Consistent marginals for the spin-(1, 3/2) XXZ bond-alternating chain with single-ion anisotropy and rhombic anisotropy

Each cell n ∈ ℤ has spins aₙ and bₙ of lengths 1 and 3/2 (ħ = 1), and

H = Σₙ [aˣₙbˣₙ + aʸₙbʸₙ + 0.5 [aᶻₙbᶻₙ + bˣₙaˣₙ₊₁ + bʸₙaʸₙ₊₁ + (aᶻₙ)² + (bᶻₙ)²] + 0.25 bᶻₙaᶻₙ₊₁ − 0.5 [(aˣₙ)² − (aʸₙ)² + (bˣₙ)² − (bʸₙ)²]].

Bound the ground-state energy per cell, e, by requiring a cluster's density matrix to look translation invariant.

Gaps and percentages come from the printed, rounded numbers, unless stated otherwise.

On the consecutive sites a₁, b₁, a₂, b₂ (written a₁…b₂), sharing each term equally among its copies gives

K = (1/2) (aˣ₁bˣ₁ + aʸ₁bʸ₁ + aˣ₂bˣ₂ + aʸ₂bʸ₂ + bˣ₁aˣ₂ + bʸ₁aʸ₂) + (1/4) [aᶻ₁bᶻ₁ + aᶻ₂bᶻ₂ + bᶻ₁aᶻ₂ + (aᶻ₁)² + (aᶻ₂)² + (bᶻ₁)² + (bᶻ₂)²] − (1/4) [(aˣ₁)² − (aʸ₁)² + (aˣ₂)² − (aʸ₂)² + (bˣ₁)² − (bʸ₁)² + (bˣ₂)² − (bʸ₂)²],

whose translates add up to H. The sectors of K begin at −2.842 for even parity of the number of steps down from all spins up and −2.8447 for odd. So e ≥ −2.8447 (bounds are verified and rounded outwards). Averaged over translations, the true state has the same reduced density matrix (marginal) on a₁b₁ and a₂b₂, and minimizing ⟨K⟩ under that condition raises the bound to −2.8178. To see what matters, each row below requires one more operator to have the same mean on all its copies in the cluster. Each was picked for its gain and simplicity, from up to 13 tried at that step.

operator | copies' means in the previous optimal density matrix | e ≥ | part of the full gain so far | lost if only this row is dropped (from unrounded values)
(bˣₙ)² | 2.141, 2.194 | −2.8383 | 24% | 63%
(aˣₙ)² | 0.976, 0.949 | −2.8208 | 89% | 23%
(bᶻₙ)² | 0.756, 0.681 | −2.8195 | 94% | 6%
(aᶻₙ)²(bᶻₙ)² | 0.404, 0.428 | −2.8189 | 96% | 4%
aˣₙbˣₙ | −1.435, −1.432 | −2.8183 | 98% | 2%

The multipliers of these conditions add terms that cancel between translates. Rounded, they give the certificate

K′ = 0.5 (aˣ₁bˣ₁ + aʸ₁bʸ₁) + 0.5 (aˣ₂bˣ₂ + aʸ₂bʸ₂) + 0.25 aᶻ₁bᶻ₁ + 0.25 aᶻ₂bᶻ₂ + 0.5 (bˣ₁aˣ₂ + bʸ₁aʸ₂) + 0.25 bᶻ₁aᶻ₂ + 0.25 (aᶻ₁)² + 0.25 (aᶻ₂)² + 0.3 (bᶻ₁)² + 0.2 (bᶻ₂)² − 0.25 [(aˣ₁)² − (aʸ₁)²] − 0.25 [(aˣ₂)² − (aʸ₂)²] − 0.25 [(bˣ₁)² − (bʸ₁)²] − 0.25 [(bˣ₂)² − (bʸ₂)²] − 0.7 (bˣ₁)² + 0.7 (bˣ₂)² + 0.74 (aˣ₁)² − 0.74 (aˣ₂)² − 0.06 (aᶻ₁)²(bᶻ₁)² + 0.06 (aᶻ₂)²(bᶻ₂)² − 0.32 aˣ₁bˣ₁ + 0.32 aˣ₂bˣ₂.

The sectors of K′ begin at −2.816 for even parity and −2.81832 for odd. So e ≥ −2.8184. The last row's −2.8183 uses the multipliers before rounding, and the full −2.8178 uses all the conditions, in separate certificates.

Matrix-product states of bond dimension χ give e ≤ −2.8067 (χ = 2), −2.81242 (χ = 4) and −2.81246 (χ = 8 to 32). The best product state found has −2.62500, so the correlation energy is about 0.18746. The table's three lower bounds impose no condition, equal means for the terms of H, and equal marginals. The gap from the third to −2.81246 is given relative to the correlation energy.

best cluster tried of each length | states | no condition | terms of H | marginals | gap | time
b₁a₂b₂ | 48 | −2.888 | −2.861 | −2.861 | 26% | 0.04 s
a₁…b₂ | 144 | −2.8447 | −2.8187 | −2.8178 | 2.8% | 0.2 s
b₁…b₃ | 576 | −2.853 | −2.8137 | −2.81296 | 0.27% | 5 s

Hence −2.81296 ≤ e ≤ −2.81246. The lower bound comes from the marginals on b₁…b₃, by a separate certificate that is not printed. On b₁…b₃, operators outside H close 60% of the gap left at −2.8137.

uncertified mean (a selection) | optimum on 4 spins | on 5 | trial state
aˣₙbˣₙ + aʸₙbʸₙ | −1.664 | −1.657 | −1.656
aᶻₙbᶻₙ | −0.202 | −0.198 | −0.198
bˣₙaˣₙ₊₁ + bʸₙaʸₙ₊₁ | −1.534 | −1.525 | −1.523
bᶻₙaᶻₙ₊₁ | −0.097 | −0.093 | −0.092
(aᶻₙ)² | 0.502 | 0.502 | 0.502
(bᶻₙ)² | 0.740 | 0.754 | 0.755
(aˣₙ)² − (aʸₙ)² | 0.429 | 0.435 | 0.436
(bˣₙ)² − (bʸₙ)² | 1.337 | 1.364 | 1.366

The optimum has entropy under 0.01 bits on a₁…b₂ but 1.13 on a₁b₁, a drop that no translation-invariant state can have. On b₁…b₃ the drop is 0.12 bits.

With coefficient g on O = (aˣₙ)² − (aʸₙ)² + (bˣₙ)² − (bʸₙ)², equal marginals within b₁…b₃ and freshly optimized trial states with χ ≤ 16 give:

g | e ≥ | e ≤ | product state | gap | ⟨O⟩ at the optimum | in the trial state
−0.25 | −2.4003 | −2.3952 | −2.1395 | 2.0% | 1.447 | 1.499
−0.5 | −2.81296 | −2.81246 | −2.62500 | 0.27% | 1.798 | 1.802
−0.75 | −3.28542 | −3.28528 | −3.13662 | 0.094% | 1.967 | 1.967
−1 | −3.79146 | −3.79134 | −3.66765 | 0.097% | 2.075 | 2.075
−1.5 | −4.86695 | −4.86674 | −4.77339 | 0.22% | 2.216 | 2.215